The lowest band of a two-dimensional electron in a reversing magnetic field

H = −∂²/∂x² + (−i∂/∂y − A(x))² acts in the continuum plane. The field B = A′ is 1 for x < 0, −0.5 for 0 < x < 1 and 1 for x > 1, and A(0) = 0. Enclose E, the bottom of the spectrum.

Bounds are rounded outwards (lower ones down, upper ones up), and the least values of G and the parabolas' minima are rounded down. Gaps come from the printed numbers.

Here A = x, −½x and x − 1.5 in turn. For ψ = e^(iky)f(x), the potential for f is (A − k)², with lowest level E(k). The commutator of the two velocities gives H ≥ B ≥ −0.5. Keeping some kinetic energy, H ≥ −0.5775∂²/∂x² + 0.65B, a potential with steps 0.65, −0.325 and 0.65 whose spectrum starts above 0.381.

From above, take f = 6 + x − x² on −2 < x < 3, and 0 elsewhere.
x | ∫f² | ∫f′² | ∫Af² | ∫A²f²
−2 to 0 | 496/15 | 62/3 | −292/15 | 1808/105
0 to 1 | 1141/30 | 1/3 | −1141/120 | 331/105
1 to 3 | 496/15 | 62/3 | 44/15 | 632/105
The best k is ⟨A⟩ ≈ −0.2500, with energy 0.4000 + 0.2533 − 0.0625, so E ≤ 0.591.

At k = −0.2, for any continuous F, expanding ∫(f′ + Ff)² ≥ 0 bounds E(k) by the least of G = F′ − F² + (A + 0.2)².
x | F | G | least
below −1 | −0.1 + 0.9x | 0.93 + 0.58x + 0.19x² | 0.487
−1 to −0.75 | −0.2 + 0.8x | 0.8 + 0.72x + 0.36x² | 0.440
−0.75 to −0.5 | −0.2 + 0.8x | 0.8 + 0.72x + 0.36x² | 0.462
−0.5 to −0.25 | −0.24 + 0.72x | 0.7024 + 0.7456x + 0.4816x² | 0.450
−0.25 to 0 | −0.26 + 0.64x | 0.6124 + 0.7328x + 0.5904x² | 0.466
0 to 0.25 | −0.26 + 0.48x | 0.4524 + 0.0496x + 0.0196x² | 0.452
0.25 to 0.5 | −0.26 + 0.48x | 0.4524 + 0.0496x + 0.0196x² | 0.466
0.5 to 0.75 | −0.24 + 0.44x | 0.4224 + 0.0112x + 0.0564x² | 0.442
0.75 to 1 | −0.24 + 0.44x | 0.4224 + 0.0112x + 0.0564x² | 0.462
1 to 1.25 | −0.36 + 0.56x | 2.1204 − 2.1968x + 0.6864x² | 0.446
1.25 to 1.5 | −0.46 + 0.64x | 2.1184 − 2.0112x + 0.5904x² | 0.430
1.5 to 1.75 | −0.52 + 0.68x | 2.0996 − 1.8928x + 0.5376x² | 0.433
1.75 to 2 | −0.52 + 0.68x | 2.0996 − 1.8928x + 0.5376x² | 0.433
above 2 | −0.96 + 0.9x | 1.6684 − 0.872x + 0.19x² | 0.667
So E(−0.2) ≥ 0.430, against an uncertified estimate of 0.492.

Outside −3 ≤ k ≤ 2.5, |A − k| ≥ 2.5 for 0 ≤ x ≤ 1. Any zero of A − k then has 2.5 magnetic lengths of uniform field on each side. Cut out with Neumann ends, that oscillator starts above 0.98|B|, and the potential is higher everywhere else, so E(k) ≥ 0.98. In between, E(k) − k² is a minimum of functions linear in k, so it's concave and lies above its chords. Fine step potentials bound E(k) at each node:
k | E(k) ≥ | parabola below E back to the last node (rounded) | its minimum
−3 | 0.999 | – | –
−2.2 | 0.998 | k² + 5.1988k + 7.5953 | 0.838 at −2.60
−1.4 | 0.933 | k² + 3.5188k + 3.8993 | 0.803 at −1.76
−0.6 | 0.564 | k² + 1.5388k + 1.1273 | 0.535 at −0.77
−0.3 | 0.492 | k² + 0.6600k + 0.6000 | 0.491 at −0.33
−0.21 | 0.491 | k² + 0.4989k + 0.5517 | 0.489 at −0.249
0 | 0.528 | k² + 0.3862k + 0.5280 | 0.490 at −0.19
0.4 | 0.715 | k² + 0.0675k + 0.5280 | 0.528 at 0
1.2 | 0.980 | k² − 1.2688k + 1.0625 | 0.660 at 0.63
2.5 | 0.999 | k² − 3.6854k + 3.9625 | 0.566 at 1.84
The weakest stretch, −0.3 to −0.21, gives E ≥ 0.489.

Finite elements at k = −0.25 give E ≤ 0.490472. Adding nodes where the bound is weakest, with each E(k) bounded to five places:
nodes | weakest k | lower | gap/max abs(B) | seconds
2 | −0.25 | −6.6 | 7.1 | 0.9
4 | 1.16 | −0.9 | 1.4 | 2
7 | 0.41 | 0.35 | 0.14 | 3
11 | −0.26 | 0.49034 | 1.3e-4 | 3
13 | −0.25 | 0.490427 | 4.5e-5 | 4
With 13 nodes, the parabolas stay above the unrounded upper bound outside [−0.26, −0.24], so any minimizing k lies there.

At k = −0.25, ⟨x⟩ ≈ 0.50, ⟨(A − k)²⟩ ≈ 0.177 and E″ ≈ 1.3, and the regions hold 0.29707, 0.40586 and 0.29707 of the state (uncertified). The band dips at least 0.509 below the bulk Landau level 1.